A biaxial molecular magnet of spin 33/2 in a tilted field: bounds from sums of squares

A giant spin has the anisotropy D S_z² + E′(S_x² − S_y²), with D = −1 and E′ = −0.2, so that z is its easy axis and y its hard one. The Zeeman field is (25, 0, 3). On the 34 states of S = 33/2, with [S_x, S_y] = iS_z,
H = −0.2 S_x² + 0.2 S_y² − S_z² − 25 S_x − 3 S_z.
Bound the lowest eigenvalue E.

Bounds are rounded outwards (lower ones down, upper ones up). Gaps and percentages come from the printed numbers, unless stated otherwise.

A coherent state along the unit vector n has ⟨S_x²⟩ = 264 n_x² + 8.25, so ⟨H⟩ = −52.8 n_x² + 52.8 n_y² − 264 n_z² − 412.5 n_x − 49.5 n_z − 8.25. At n = (√0.6636, 0, 0.58), E ≤ −496.83. At the unrounded minimum the curvatures of ⟨H⟩/S are 13.83 and 43.55, so harmonic fluctuations would lower its −496.838 by (√43.55 − √13.83)²/4, to −498.912 (uncertified). With m the projection on the unrounded best n, the states m = 31/2 and 29/2 lie 28.7 and 57.0 above m = 33/2, and |⟨33/2|H|29/2⟩| ≈ 10.7. Mixing m ≥ 29/2 gives E ≤ −498.780, m ≥ 25/2 gives E ≤ −499.036, m ≥ 17/2 gives E ≤ −499.110 and m ≥ 1/2 gives E ≤ −499.114.

Berezin–Lieb. H is an integral over coherent-state projectors, which resolve the identity, of a function found by S_x → 17.5 n_x and S_x² → 17.5·18 n_x² − 8.75. So E is at least that function's minimum on the sphere. The function is −63 n_x² + 63 n_y² − 315 n_z² − 437.5 n_x − 52.5 n_z + 8.75. Adding 355.95 (n² − 1) and completing squares, E ≥ 8.75 − 355.95 − 218.75²/292.95 − 26.25²/40.95 ≥ −527.38.

Real squares. Adding 1.14 times the Casimir S_x² + S_y² + S_z² = 288.75 gives H + 329.175 = 0.94 S_x² + 1.34 S_y² + 0.14 S_z² − 25 S_x − 3 S_z. Completing each square, E ≥ −329.175 − 12.5²/0.94 − 1.5²/0.14 ≥ −511.47. Equality would need the sharp values S_x ≈ 13.3, S_y = 0 and S_z ≈ 10.7, against ΔS_y ΔS_z ≥ |⟨S_x⟩|/2 ≈ 6.65.

Complex squares are positive too, and bring in the commutators:
A = 0.911 S_x + 0.968 iS_y − 12.4115, A†A = 0.829921 S_x² + 0.937024 S_y² − 22.613753 S_x − 0.881848 S_z + 154.04533225,
B = 0.111 S_z − 0.177 iS_y − 1.016, B†B = 0.031329 S_y² + 0.012321 S_z² − 0.019647 S_x − 0.225552 S_z + 1.032256.
With 1.111 times the Casimir,
H + 320.80125 = 0.911 S_x² + 1.311 S_y² + 0.111 S_z² − 25 S_x − 3 S_z = A†A/0.911 + B†B/0.111 + r S_y² − 12.4115²/0.911 − 1.016²/0.111,
where r = 1.311 − 0.968²/0.911 − 0.177²/0.111 ≈ 0.00019 > 0. So E ≥ −320.80125 − 12.4115²/0.911 − 1.016²/0.111 ≥ −499.196.

Diagonalization gives E ≤ −499.11482, which is about 2.28 below the best coherent state's −496.838. Gaps are shares of that 2.28. The ground state's unrounded moments give ⟨A†A/0.911⟩ ≈ 0.032, ⟨B†B/0.111⟩ ≈ 0.048 and ⟨r S_y²⟩ ≈ 0.00084. The harmonic estimate is too high by 8.9%. The best sums of squares of polynomials of degree d in the spin give these bounds, beside the (uncertified) moments of their dual solutions. Each row has its own certificate, which isn't printed, so d = 1 can beat the rounded squares above.
d | operators | E ≥ | gap | ⟨S_x²⟩ | ⟨S_y²⟩ | ⟨S_z²⟩ | ⟨S_x⟩ | ⟨S_z⟩ | time
1 | 4 | −499.19468 | 3.5% | 190.37 | 4.29 | 94.09 | 13.62 | 9.13 | 20 ms
2 | 9 | −499.11495 | 0.0057% | 189.67 | 4.41 | 94.67 | 13.60 | 9.15 | 60 ms
exact | – | −499.11483 | – | 189.67 | 4.41 | 94.67 | 13.60 | 9.15 | –

For other spins, with the linear terms multiplied by S/16.5, the energy, that scale and each method's gap are below. The row S = 33/2 uses the figures above, and the others unrounded ones.
S | E ≤ | scale | Berezin–Lieb | real squares | d = 1 | d = 2
4 | −30.72 | 0.679 | 1099% | 406% | 62% | ≤0.01%
8 | −119.13 | 1.23 | 1148% | 472% | 12% | 0.018%
33/2 | −499.11 | 2.28 | 1240% | 542% | 3.5% | 0.0057%
33 | −1983.02 | 4.31 | 1295% | 583% | 1.5% | ≤0.01%
66 | −7906.20 | 8.38 | 1323% | 605% | 0.72% | ≤0.01%